Temple's inequality for a linear rotor in an axial field

(a) A linear rotor has H = L² + V with V = −(1/4) cos²θ + 9 cos⁴θ, in units of its rotational constant. E₀ is its lowest energy. Enclose E₀ from the mean and variance of H in simple states, with a proved bound on the next level.
(b) As in (a), with V = −2 cos²θ + 9 cos⁴θ.
(c) As in (a), with V = −4 cos²θ + 9 cos⁴θ.

Bounds are rounded outwards (lower ones down, upper ones up), and energy variances are rounded up. Gaps and percentages come from the rounded numbers as printed.

(a) The ground state has no node, so work among functions of θ alone. Here ∇²ψ = ψ″ + ψ′ cot θ, with weight sin θ. With c = cos θ ∈ [−1, 1], V = 9c⁴ − c²/4.

Let E₁ be the next level in this sector. Without V, level n is n(n + 1). Since
  V + 1/8 = 9c⁴ − c²/4 + 1/8 = 9(c² − 1/72)² + 71/576 ≥ 0
min–max gives E₁ ≥ 2 − 1/8 = 15/8.

If E₁ ≥ ρ, then (H − E₀)(H − ρ) ≥ 0, so a state of mean energy η < ρ and variance σ² gives Temple's bounds η − σ²/(ρ − η) ≤ E₀ ≤ η. Take ρ = 15/8.

For ψ = 1 − 2c²/3, (H − 1)ψ = −6c⁶ + 55c⁴/6 − 43c²/12 + 1/3. Averaging over the normalized measure, ⟨cⁿ⁺²⟩/⟨cⁿ⟩ = (n + 1)/(n + 3) and odd moments vanish, so ⟨c²⟩ = 1/3, ⟨c⁴⟩ = 1/5, ⟨c⁶⟩ = 1/7, ⟨c⁸⟩ = 1/9, ⟨c¹⁰⟩ = 1/11 and ⟨c¹²⟩ = 1/13. Then
  ‖ψ‖² = ⟨4c⁴/9 − 4c²/3 + 1⟩ = 4/45 − 4/9 + 1 = 29/45
  (ψ, (H − 1)ψ) = ⟨4c⁸ − 109c⁶/9 + 104c⁴/9 − 137c²/36 + 1/3⟩ = 4/9 − 109/63 + 104/45 − 137/108 + 1/3 = 341/3780
  ‖(H − 1)ψ‖² = ⟨36c¹² − 110c¹⁰ + 4573c⁸/36 − 2509c⁶/36 + 2729c⁴/144 − 43c²/18 + 1/9⟩ = 36/13 − 10 + 4573/324 − 2509/252 + 2729/720 − 43/54 + 1/9 = 18971/589680
so η = 1 + (341/3780)/(29/45) = 2777/2436 and σ² = (18971/589680)/(29/45) − (341/2436)² < 0.0304. Thus E₀ ≥ 2777/2436 − 0.0304/(15/8 − 2777/2436) > 1.098.

So 1.098 ≤ E₀ ≤ 1.140, a gap of 3.7% of the zero-point energy (1.14). Numerically (uncertified) E₀ ≈ 1.1390. On the same scale the lower bound misses it by 3.6%, and the upper by 0.088%. With the numerical E₁ ≈ 5.076 for ρ, this state would give about 1.1323 (uncertified).

(b) With c = cos θ ∈ [−1, 1], V = 9c⁴ − 2c².

Without V, level n is n(n + 1). Since
  V + 1/9 = 9c⁴ − 2c² + 1/9 = 9(c² − 1/9)² ≥ 0
min–max gives E₁ ≥ 2 − 1/9 = 17/9.

Take ρ = 17/9.

For ψ = 1 − 3c²/5, (H − 1)ψ = −27c⁶/5 + 51c⁴/5 − 5c² + 1/5. Averaging over the normalized measure, ⟨cⁿ⁺²⟩/⟨cⁿ⟩ = (n + 1)/(n + 3) and odd moments vanish, so ⟨c²⟩ = 1/3, ⟨c⁴⟩ = 1/5, ⟨c⁶⟩ = 1/7, ⟨c⁸⟩ = 1/9, ⟨c¹⁰⟩ = 1/11 and ⟨c¹²⟩ = 1/13. Then
  ‖ψ‖² = ⟨9c⁴/25 − 6c²/5 + 1⟩ = 9/125 − 2/5 + 1 = 84/125
  (ψ, (H − 1)ψ) = ⟨81c⁸/25 − 288c⁶/25 + 66c⁴/5 − 128c²/25 + 1/5⟩ = 9/25 − 288/175 + 66/25 − 128/75 + 1/5 = −16/105
  ‖(H − 1)ψ‖² = ⟨729c¹²/25 − 2754c¹⁰/25 + 3951c⁸/25 − 2604c⁶/25 + 727c⁴/25 − 2c² + 1/25⟩ = 729/325 − 2754/275 + 439/25 − 372/25 + 727/125 − 2/3 + 1/25 = 5248/53625
so η = 1 + (−16/105)/(84/125) = 341/441 and σ² = (5248/53625)/(84/125) − (100/441)² < 0.0943. Thus E₀ ≥ 341/441 − 0.0943/(17/9 − 341/441) > 0.6887.

So 0.6887 ≤ E₀ ≤ 0.7733, a gap of 9.6% of the zero-point energy (0.879). Numerically (uncertified) E₀ ≈ 0.76790. On the same scale the lower bound misses it by 9.0%, and the upper by 0.61%. With the numerical E₁ ≈ 4.229 for ρ, this state would give about 0.74595 (uncertified).

(c) With c = cos θ ∈ [−1, 1], V = 9c⁴ − 4c².

Without V, level n is n(n + 1). Since
  V + 4/9 = 9c⁴ − 4c² + 4/9 = 9(c² − 2/9)² ≥ 0
min–max gives E₁ ≥ 2 − 4/9 = 14/9.

Take ρ = 14/9.

For ψ = 1 − c²/2, Hψ = −9c⁶/2 + 11c⁴ − 7c² + 1. Averaging over the normalized measure, ⟨cⁿ⁺²⟩/⟨cⁿ⟩ = (n + 1)/(n + 3) and odd moments vanish, so ⟨c²⟩ = 1/3, ⟨c⁴⟩ = 1/5, ⟨c⁶⟩ = 1/7, ⟨c⁸⟩ = 1/9, ⟨c¹⁰⟩ = 1/11 and ⟨c¹²⟩ = 1/13. Then
  ‖ψ‖² = ⟨c⁴/4 − c² + 1⟩ = 1/20 − 1/3 + 1 = 43/60
  (ψ, Hψ) = ⟨9c⁸/4 − 10c⁶ + 29c⁴/2 − 15c²/2 + 1⟩ = 1/4 − 10/7 + 29/10 − 5/2 + 1 = 31/140
  ‖Hψ‖² = ⟨81c¹²/4 − 99c¹⁰ + 184c⁸ − 163c⁶ + 71c⁴ − 14c² + 1⟩ = 81/52 − 9 + 184/9 − 163/7 + 71/5 − 14/3 + 1 = 4091/16380
so η = (31/140)/(43/60) = 93/301 and σ² = (4091/16380)/(43/60) − (93/301)² < 0.254. Thus E₀ ≥ 93/301 − 0.254/(14/9 − 93/301) > 0.105.

So 0.105 ≤ E₀ ≤ 0.309, a gap of 28% of the zero-point energy (0.735). Numerically (uncertified) E₀ ≈ 0.2909. On the same scale the lower bound misses it by 25%, and the upper by 2.5%. With the numerical E₁ ≈ 3.211 for ρ, this state would give about 0.2214 (uncertified).